Blume–Capel model on the spinel cation lattice, with J₁, J₂, h and D

The infinite spinel cation lattice has sites (1,1,−3), (3,−1,−1) of type A and (0,0,0), (2,2,0), (2,0,2), (0,2,2) of type B, repeated with periods (4,4,0), (4,0,4) and (0,4,4), with metric R² = x² + y² + z². Each site has a spin S = 0 or ±1, and H = Σ J SᵢSⱼ + Σ D Sᵢ² − Σ h Sᵢ, counting each pair once, with couplings labelled by symmetry class.

class | R² | example | pairs per site
1 | 8 | (0,0,0) to (2,2,0), B–B | 2
2 | 11 | (−3,1,1) to (0,0,0), A–B | 4

Bound the ground-state energy per site, E₀, for (J₁, J₂, h, D) = (−5, −4, 1, 4), (3, 3, 34, 4), (4, −3, 1, 5) and (12, 7, 52, 9).

With spatial averages M = ⟨S⟩, Q = ⟨S²⟩ and C = ⟨SᵢSⱼ⟩, the energy per site is E = 2J₁C₁ + 4J₂C₂ − (1/3)hM_A − (2/3)hM_B + (1/3)DQ_A + (2/3)DQ_B. An inequality that holds in every state of a small cluster can be averaged over all the cluster's symmetry images. That makes it a linear constraint on these moments in any configuration, periodic or not. Below, a, b, c, … are the values on a cluster's sites, in order, and brackets give the classes of their pairs. Each step adds a constraint that the last optimum violates, and minimizes E again. The steps were picked from a wider search, with the final certificate known.

For (−5, −4, 1, 4), E = −(1/3)M_A − (2/3)M_B + (4/3)Q_A + (8/3)Q_B − 10C₁ − 16C₂. Term by term, E ≥ −27 at the moments (M_A, M_B, Q_A, Q_B, C₁, C₂) = (1, 1, 0, 0, 1, 1).
On the site a (0,0,0) [type B], the integer N = a has ⟨N⟩ = M_B and ⟨N²⟩ = Q_B, so N(N−1) ≥ 0 gives L₁ = −M_B + Q_B ≥ 0. It was −1 at the last optimum; now linear programming gives E ≥ −79/3 at (1, 0, 0, 0, 1, 1).
On (−3,1,1) [type A], (a)(a−1) ≥ 0 gives L₂ = −M_A + Q_A ≥ 0. It was −1; now E ≥ −26 at (0, 0, 0, 0, 1, 1).
On (0,0,0), (2,2,0) [types BB; in class 1], (b−a)(b−a−1) ≥ 0 gives L₃ = Q_B − C₁ ≥ 0. It was −1; now E ≥ −24 at (0, 1, 0, 1, 1, 1).
On (0,0,0), (−3,1,1) [types BA; in class 2], (b−a)(b−a+1) ≥ 0 gives L₄ = M_A − M_B + Q_A + Q_B − 2C₂ ≥ 0. It was −2; now E ≥ −23 at (1, 1, 1, 1, 1, 1).
The certificate is E + 23 = (1/6)L₁ + (5/6)L₂ + 2L₃ + (1/2)L₄ + 8(1 − C₁) + 15(1 − C₂), in which no term is negative. From above, a search of periodic cells suggests S = +1 everywhere. Per cell SᵢSⱼ sums to 12 over 12 and 24 over 24 pairs, which matches the optimum, so E₀ = −23.
Relative to the ordering energy (a uniformly random configuration’s energy minus this one’s), 8/3 + 23 = 77/3, the gap went 16%, 13%, 12%, 3.9%, 0, and dropping one constraint reopens it to 2.6% (L₂), 7.8% (L₃) or 3.9% (L₄). Dropping just L₁ costs nothing. For general couplings the multipliers are (5h − D)/6 on L₁, (h + D)/6 on L₂, (2D − 2h)/3 on L₃, (D − h)/6 on L₄, (2h − 6J₁ − 2D)/3 on (1 − C₁) and (h − 12J₂ − D)/3 on (1 − C₂). Varying h alone, the proof holds for 4/5 ≤ h ≤ 4.

For (3, 3, 34, 4), E = −(34/3)M_A − (68/3)M_B + (4/3)Q_A + (8/3)Q_B + 6C₁ + 12C₂. With L₁ to L₄, E ≥ −48 at (1, 1, 1, 1, −1, −1).
On the sites of L₄, (a+b−1)(a+b−2) ≥ 0 gives L₅ = 2 − 3M_A − 3M_B + Q_A + Q_B + 2C₂ ≥ 0. It was −4; now E ≥ −296/9 at (−1/3, 1, 1, 1, −1, −1).
On the sites of L₃, (a+b−1)(a+b−2) ≥ 0 gives L₆ = 1 − 3M_B + Q_B + C₁ ≥ 0. It was −2; now E ≥ −76/3 at (1/3, 1/3, 1, 1, −1, −1).
On the sites of L₄, (a+b)(a+b−1) ≥ 0 gives L₇ = −M_A − M_B + Q_A + Q_B + 2C₂ ≥ 0. It was −2/3; now E ≥ −208/9 at (2/3, 1/3, 1, 1, −1, −1/2).
On the sites of L₃, (a+b)(a+b−1) ≥ 0 gives L₈ = −M_B + Q_B + C₁ ≥ 0. It was −1/3; now E ≥ −22 at (1/2, 1/2, 1, 1, −1/2, −1/2).
On the sites of L₄, −a − b + ab ≥ −1 in all 3² states, so L₉ = 1 − M_A − M_B + C₂ ≥ 0. It was −1/2; now E ≥ −103/6 at (1/4, 1/2, 1/4, 1, −1/2, −1/4).
On the sites of L₃, −a − b + ab ≥ −1 in all 3² states, so L₁₀ = 1 − 2M_B + C₁ ≥ 0. It was −1/2; now E ≥ −15 at (1/2, 1/2, 1/2, 1/2, 0, 0).
On the triangle a (0,0,0), b (−3,1,1), c (0,2,2) [types BAB; ac in class 1; ab, bc in 2], (a+b+c−1)(a+b+c−2) ≥ 0 gives L₁₁ = 2 − 3M_A − 6M_B + Q_A + 2Q_B + 2C₁ + 4C₂ ≥ 0. It was −1; now E ≥ −14 at (1, 1/2, 1, 1/2, 0, 1/2).
The certificate is E + 14 = (2/3)L₁ + (1/3)L₂ + 8L₉ + 4L₁₀ + L₁₁. Take S = 0 on type A and S = +1 on type B. Per cell SᵢSⱼ sums to 12 over 12 and 0 over 24 pairs, and the moments are (0, 1, 0, 1, 1, 0), so E₀ = −14.
Relative to the ordering energy, 8/3 + 14 = 50/3, the gap went 204%, 113%, 68%, 55%, 48%, 19%, 6.0%, 0, and dropping one constraint reopens it to 15% (L₉), 10% (L₁₀) or 6.0% (L₁₁). Dropping just L₁ or L₂ costs nothing.

For (4, −3, 1, 5), E = −(1/3)M_A − (2/3)M_B + (5/3)Q_A + (10/3)Q_B + 8C₁ − 12C₂. With L₁ to L₁₁, E ≥ −56/3 at (1/2, −1, 1/2, 0, −1, 1).
On the sites of L₄, (b−a)(b−a−1) ≥ 0 gives L₁₂ = −M_A + M_B + Q_A + Q_B − 2C₂ ≥ 0. It was −3; now E ≥ −15 at (0, 0, 1, 1, −1, 1).
On the tetrahedron a (3,−1,−1), b (0,0,0), c (2,2,0), d (2,0,2) [types ABBB; bc, bd, cd in 1; ab, ac, ad in 2], N = b+c+d−2a has ⟨N⟩ = −2M_A + 3M_B and ⟨N²⟩ = 4Q_A + 3Q_B + 6C₁ − 12C₂, so N(N+1) ≥ 0 gives L₁₃ = −2M_A + 3M_B + 4Q_A + 3Q_B + 6C₁ − 12C₂ ≥ 0. It was −11; now E ≥ −17/3 at (−1, 1/8, 1, 7/8, −3/4, 3/8).
On the sites of L₁₃, N = b+c+d−a has ⟨N⟩ = −M_A + 3M_B and ⟨N²⟩ = Q_A + 3Q_B + 6C₁ − 6C₂, so N(N−1) ≥ 0 gives L₁₄ = M_A − 3M_B + Q_A + 3Q_B + 6C₁ − 6C₂ ≥ 0. It was −9/2; now E ≥ −71/27 at (2/3, 7/9, 1, 1, 5/9, 17/18).
On a (3,−1,−1), b (−1,3,−1), c (0,0,0), d (2,2,0), e (2,0,2), f (0,2,2), g (−1,−1,3) [types AABBBBA], add these lines, whose means follow the arrows:
  2(a + b + g) → 6M_A
  −3(d + e + f) − 4c → −13M_B
  2(a² + b² + g²) → 6Q_A
  5(d² + e² + f²) + 4c² → 19Q_B
  6(cd + ce + cf + de + df + ef) → 36C₁
  −4(ac + bc + cg) − 7(ad + ae + bd + bf + eg + fg) → −54C₂
Over 3⁷ states the least sum is −6, so L₁₅ = 6 + 6M_A − 13M_B + 6Q_A + 19Q_B + 36C₁ − 54C₂ ≥ 0. It was −55/9; now E ≥ −556/237 at (71/79, 37/79, 1, 1, −5/79, 41/79).
On a cluster of 6 sites, optimized weights (not listed), checked on all 3⁶ states, give L₁₆ = 13 − 4M_A − 2M_B + 11Q_A + 16Q_B + 48C₁ − 70C₂ ≥ 0. It was −308/79; now E ≥ −2 at (1, 1/2, 1, 1/2, 1/6, 1/2).
The certificate is E + 2 = (1/21)L₁ + (11/63)L₁₃ + (1/9)L₁₄ + (1/21)L₁₅ + (2/21)L₁₆ + (10/21)(1 − Q_A). Take S = 0 where x ≡ 0 mod 4; otherwise S = +1 (6-site cell). Per cell SᵢSⱼ sums to 2 over 12 and 12 over 24 pairs, which matches the optimum, so E₀ = −2.
Relative to the ordering energy, 10/3 + 2 = 16/3, the gap went 313%, 244%, 69%, 12%, 6.5%, 0, and dropping one constraint reopens it to 5.3% (L₁₃), 1.3% (L₁₄), 4.2% (L₁₅) or 6.5% (L₁₆). Dropping just L₁ costs nothing. As C₂ = 1/2 − (19/84)L₁ + (1/7)L₁₃ + (1/2)L₁₄ − (5/84)L₁₅ − (1/28)L₁₆ + (9/28)(1 − Q_A), any configuration within ε of E₀ has 1/2 − (19/4)ε ≤ C₂ ≤ 1/2 + (9/2)ε.

For (12, 7, 52, 9), E = −(52/3)M_A − (104/3)M_B + 3Q_A + 6Q_B + 24C₁ + 28C₂. With L₁ to L₁₆, E ≥ −335/9 at (1/3, −1/3, 1, 1, −1, −1).
On the tetrahedron a (3,−1,−1), b (0,0,0), c (2,2,0), d (2,0,2) [types ABBB], add:
  −4a → −4M_A
  −2(b + c + d) → −6M_B
  2a² → 2Q_A
  bc + bd + cd → 3C₁
  2(ab + ac + ad) → 6C₂
Over 3⁴ states the least sum is −3, so L₁₇ = 3 − 4M_A − 6M_B + 2Q_A + 3C₁ + 6C₂ ≥ 0. It was −10/3; now E ≥ −77/3 at (−1, 0, 1, 1, −1, −1).
On the sites of L₁₅, add:
  −6(a + b + g) → −18M_A
  −8(d + e + f) − 12c → −36M_B
  2(a² + b² + g²) → 6Q_A
  2c² → 2Q_B
  6(cd + ce + cf) + 3(de + df + ef) → 27C₁
  4(ac + ad + ae + bc + bd + bf + cg + eg + fg) → 36C₂
Over 3⁷ states the least sum is −19, so L₁₈ = 19 − 18M_A − 36M_B + 6Q_A + 2Q_B + 27C₁ + 36C₂ ≥ 0. It was −18; now E ≥ −4625/234 at (1, 29/156, 1, 25/52, −23/78, 29/156).
On the sites of L₁₅, add:
  −2(a + b + g) → −6M_A
  −2(d + e + f) − 6c → −12M_B
  2c² → 2Q_B
  2(cd + ce + cf) + de + df + ef → 9C₁
  2(ac + bc + cg) + ad + ae + bd + bf + eg + fg → 12C₂
Over 3⁷ states the least sum is −7, so L₁₉ = 7 − 6M_A − 12M_B + 2Q_B + 9C₁ + 12C₂ ≥ 0. It was −9/13; now E ≥ −771/41 at (35/41, 17/41, 37/41, 29/41, −7/41, 11/41).
On a (3,−1,−1), b (−1,3,−1), c (0,0,0), d (2,2,0), e (2,0,2), f (0,2,2), g (−1,−1,3), k (3,3,3) [types AABBBBAA], add:
  −2(a + b + g + k) → −8M_A
  −4(c + d + e + f) → −16M_B
  c² + d² + e² + f² → 4Q_B
  2(cd + ce + cf + de + df + ef) → 12C₁
  ac + ad + ae + bc + bd + bf + cg + dk + eg + ek + fg + fk → 12C₂
Over 3⁸ states the least sum is −8, so L₂₀ = 2 − 2M_A − 4M_B + Q_B + 3C₁ + 3C₂ ≥ 0. It was −15/41; now E ≥ −585/34 at (9/34, 15/34, 15/34, 19/34, −2/17, 1/34).
On a (0,0,0), b (2,2,0), c (−1,−1,3), d (3,3,3) [types BBAA; ab in 1; ac, bd in 2; ad, bc in a further class 5′, with R² = 27; cd in a further class 6, with R² = 32], N = b+d−a−c has ⟨N⟩ = 0 and ⟨N²⟩ = 2Q_A + 2Q_B − 2C₁ + 4C₂ − 4C₅′ − 2C₆, so N(N−1) ≥ 0 gives Q_A + Q_B − C₁ + 2C₂ − 2C₅′ − C₆ ≥ 0. On the centred tetrahedron a (5,−3,−3), b (1,1,−3), c (3,−1,−1), d (1,−3,1), e (5,1,1) [types AAAAA; ac, bc, cd, ce in a further class 3, with R² = 12; ab, ad, ae, bd, be, de in 6], N = a+b−c+d+e has ⟨N⟩ = 3M_A and ⟨N²⟩ = 5Q_A − 8C₃ + 12C₆, so (N−1)(N−2) ≥ 0 gives 2 − 9M_A + 5Q_A − 8C₃ + 12C₆ ≥ 0. On a (3,−1,−1), b (0,0,0), c (2,2,0), d (2,0,2), e (0,2,2) [types ABBBB; bc, bd, be, cd, ce, de in 1; ab, ac, ad in 2; ae in 5′], N = a+2b+2c+2d+e has ⟨N⟩ = M_A + 7M_B and ⟨N²⟩ = Q_A + 13Q_B + 36C₁ + 12C₂ + 2C₅′, so (N−3)(N−4) ≥ 0 gives 12 − 7M_A − 49M_B + Q_A + 13Q_B + 36C₁ + 12C₂ + 2C₅′ ≥ 0. On a (−1,3,−1), b (0,0,0), c (2,2,0), d (−3,1,1), e (2,0,2), f (0,2,2) [types ABBABB; bc, be, bf, ce, cf, ef in 1; ab, ac, af, bd, df in 2; ad in 3; cd, de in a further class 5, with R² = 27; ae in 5′], N = 2a+b+c+d−e+f has ⟨N⟩ = 3M_A + 2M_B and ⟨N²⟩ = 5Q_A + 4Q_B + 16C₂ + 4C₃ − 4C₅′, so (N−2)(N−3) ≥ 0 gives 6 − 15M_A − 10M_B + 5Q_A + 4Q_B + 16C₂ + 4C₃ − 4C₅′ ≥ 0. Adding these four with weights 12, 1, 16 and 2 cancels C₃, C₅′ and C₆ and leaves L₂₁ = 206 − 151M_A − 804M_B + 43Q_A + 228Q_B + 564C₁ + 248C₂ ≥ 0. It was −1723/17; now E ≥ −14125/831 at (139/277, 138/277, 1, 1, −1/831, 0).
The certificate is E + 14125/831 = (84/277)L₉ + (878/831)L₁₇ + (565/4986)L₁₈ + (1709/4986)L₁₉ + (3316/831)L₂₀ + (4/831)L₂₁. Take S = −1 at (1,1,−3), (6,0,−2), (0,6,−2), (2,−6,0), (−2,−2,0), (4,4,0), (−2,6,0), (4,−2,2), (2,0,2), (0,2,2), (−5,3,3), (−2,0,6); otherwise S = +1, with periods (8,−4,4), (4,8,−4), (−4,4,8) (42-site cell). Per cell SᵢSⱼ sums to −12 over 84 and 0 over 168 pairs, and the moments are (5/7, 2/7, 1, 1, −1/7, 0), so −14125/831 ≤ E₀ ≤ −117/7. The gap, (4/831)·(412/7) = 1648/5817, comes from L₂₁ = 412/7. The search did not close it.
Relative to the ordering energy, 6 + 117/7 = 159/7, the gap went 90%, 39%, 13%, 9.2%, 2.2%, 1.2%, and dropping one constraint widens it to 2.6% (L₁₇), 2.1% (L₁₈), 1.7% (L₁₉), 5.6% (L₂₀) or 2.2% (L₂₁). Dropping just L₉ costs nothing. The simpler choice of S = −1 where y ≡ 2 mod 4; otherwise S = +1 (6-site cell) has moments (1, 0, 1, 1, −1/3, 0), so the certificate's nonzero term is L₂₁ = 138, and it lies (4/831)·138 = 184/277 above the lower bound.

The searches whose results were kept took 2 s.